Young-diagram inequalities for the SU(3) trimerized chain

For each n ∈ ℤ, the sites aₙ, bₙ and cₙ have three states (colours), P swaps two sites, and

H = Σₙ [2 [P(aₙ, bₙ) + P(bₙ, cₙ)] + P(cₙ, aₙ₊₁)].

Bound the ground-state energy per cell, e, in exact rationals.

Bounds and percentage ranges are rounded outwards (lower ends down, upper ends up), but values after ≈ are rounded to the nearest. The gap and percentages come from the printed bounds.

Averaged over n, let x = ⟨P(aₙ, bₙ) + P(bₙ, cₙ)⟩/2 and y = ⟨P(cₙ, aₙ₊₁)⟩, so that e = 4x + y. A block here is two groups of sites, with one coupling inside each and one between them. The sum P(A) of all swaps in a group equals Σ(column − row) over the boxes of its Young diagram, which has at most three rows and is written by row lengths. The swaps across are P(A; B) = P(A ∪ B) − P(A) − P(B), and α⊗β → γ gives the diagrams of A, B and A ∪ B. A block's lowest level, averaged over its images under the lattice's symmetries, is a linear inequality on the means, and a linear program combines these.

Single bonds give x ≥ −1 and y ≥ −1, so e ≥ −4 − 1 = −5. Such blocks of three, four, five or six gain nothing in x and y alone.

Bring in the uncoupled p = ⟨P(aₙ, cₙ)⟩, which must cancel in the end:
- P(a₁, b₁, a₂; c₁) is least for [21]⊗[1] → [211], at −2 − 0 = −2, so x + y + p ≥ −2.
- 2P(a₁, c₁; b₁) − P(a₁, c₁) is least for [11]⊗[1] → [111], at 2(−3 + 1) − (−1) = −3, tied with [2]⊗[1] → [21], so 4x − p ≥ −3.
Then e = (4/5)(x + y + p) + (4/5)(4x − p) + (1/5)y ≥ −8/5 − 12/5 − 1/5 = −21/5 = −4.2. An optimal point is x = −4/5, y = −1, p = −1/5.

Bring in the uncoupled q = ⟨P(bₙ, aₙ₊₁) + P(cₙ, bₙ₊₁)⟩/2 and r = ⟨P(aₙ, aₙ₊₁) + P(cₙ, cₙ₊₁)⟩/2, which must cancel in the end:
- 3P(a₁, b₁, a₂; c₁) − P(a₁, b₁, a₂) is least for [21]⊗[1] → [211], at 3(−2 − 0) − 0 = −6, tied with [3]⊗[1] → [31], so 2x + 3y + 3p − q − r ≥ −6.
- 3P(a₂, b₂, c₂; c₁, a₃) + 5P(a₂, b₂, c₂) is least for [111]⊗[11] → [221], at 3(−2 + 3 + 1) + 5×(−3) = −9, tied with [111]⊗[2] → [311] and [21]⊗[2] → [221], so 10x + 6y + 5p + 6q + 6r ≥ −9.
- 2P(b₁, a₂; c₁) − P(b₁, a₂) is least for [11]⊗[1] → [111], at 2(−3 + 1) − (−1) = −3, tied with [2]⊗[1] → [21], so 2x + 2y − q ≥ −3.
- 2P(a₁, a₂; c₁) − P(a₁, a₂) is least for [11]⊗[1] → [111], at 2(−3 + 1) − (−1) = −3, tied with [2]⊗[1] → [21], so 2y + 2p − r ≥ −3.
Then e = (1/7)(2x + 3y + 3p − q − r) + (4/105)(10x + 6y + 5p + 6q + 6r) + (3/35)(2x + 2y − q) + (83/105)(4x − p) + (3/35)(2y + 2p − r) ≥ −6/7 − 12/35 − 9/35 − 83/35 − 9/35 = −143/35 ≈ −4.0857. An optimal point is x = −31/35, y = −19/35, p = −19/35, q = 1/7, r = 29/35.

All two-group blocks of up to six among seven consecutive sites (ordered a₁, b₁, c₁, a₂, …), with 12 unknowns, stay at −143/35. The uncoupled p, q and r were picked with hindsight, by trying subsets of the means in this program's certificate.

From above, take products of antisymmetrized blocks. A swap is −1 inside one, and between blocks its mean is the chance of equal colours. Periods of 1, 2, 3 and 4 cells were searched.
- Single sites, repeated every cell: give colour 1 to a₁, colour 2 to b₁ and colour 3 to c₁. Then x = 0 and y = 0, so e ≤ 0.
- Pairs, repeated every cell: antisymmetrize b₁c₁ in colours {1, 2}; give colour 3 to a₁. Then x = (0 − 1)/2 = −1/2 and y = 0, so e ≤ −2.
- Up to three sites, repeated every cell: antisymmetrize a₁b₁c₁ in a singlet. Then x = −1 and y = 1/3, so e ≤ −11/3 ≈ −3.6667.

Numerically, weighted clusters of 9 sites certify e ≥ −3.891 (1 s for the best cluster tried), and a matrix-product state of bond dimension 32 certifies e ≤ −3.863 (0.9 s). The gap between the rational bounds −143/35 and −11/3 is 0.419, about 7.6% of the best upper bound's depth below the infinite-temperature energy of 5/3. By the numerical bounds, the rational lower bound's own error is 46 to 54% of that gap.

The matrix-product state has x = −0.9448, y = −0.0846, p = −0.8167, q = 0.3682 and r = 0.5526 (uncertified). Its excess over −143/35 is the sum of each inequality's slack times its multiplier:

inequality | slack | multiplier | product
2x + 3y + 3p − q − r ≥ −6 | 0.4857 | 1/7 | 0.0694
10x + 6y + 5p + 6q + 6r ≥ −9 | 0.4857 | 4/105 | 0.0185
2x + 2y − q ≥ −3 | 0.5730 | 3/35 | 0.0491
4x − p ≥ −3 | 0.0375 | 83/105 | 0.0296
2y + 2p − r ≥ −3 | 0.6448 | 3/35 | 0.0553

These products, from the rounded means, add up to 0.2219.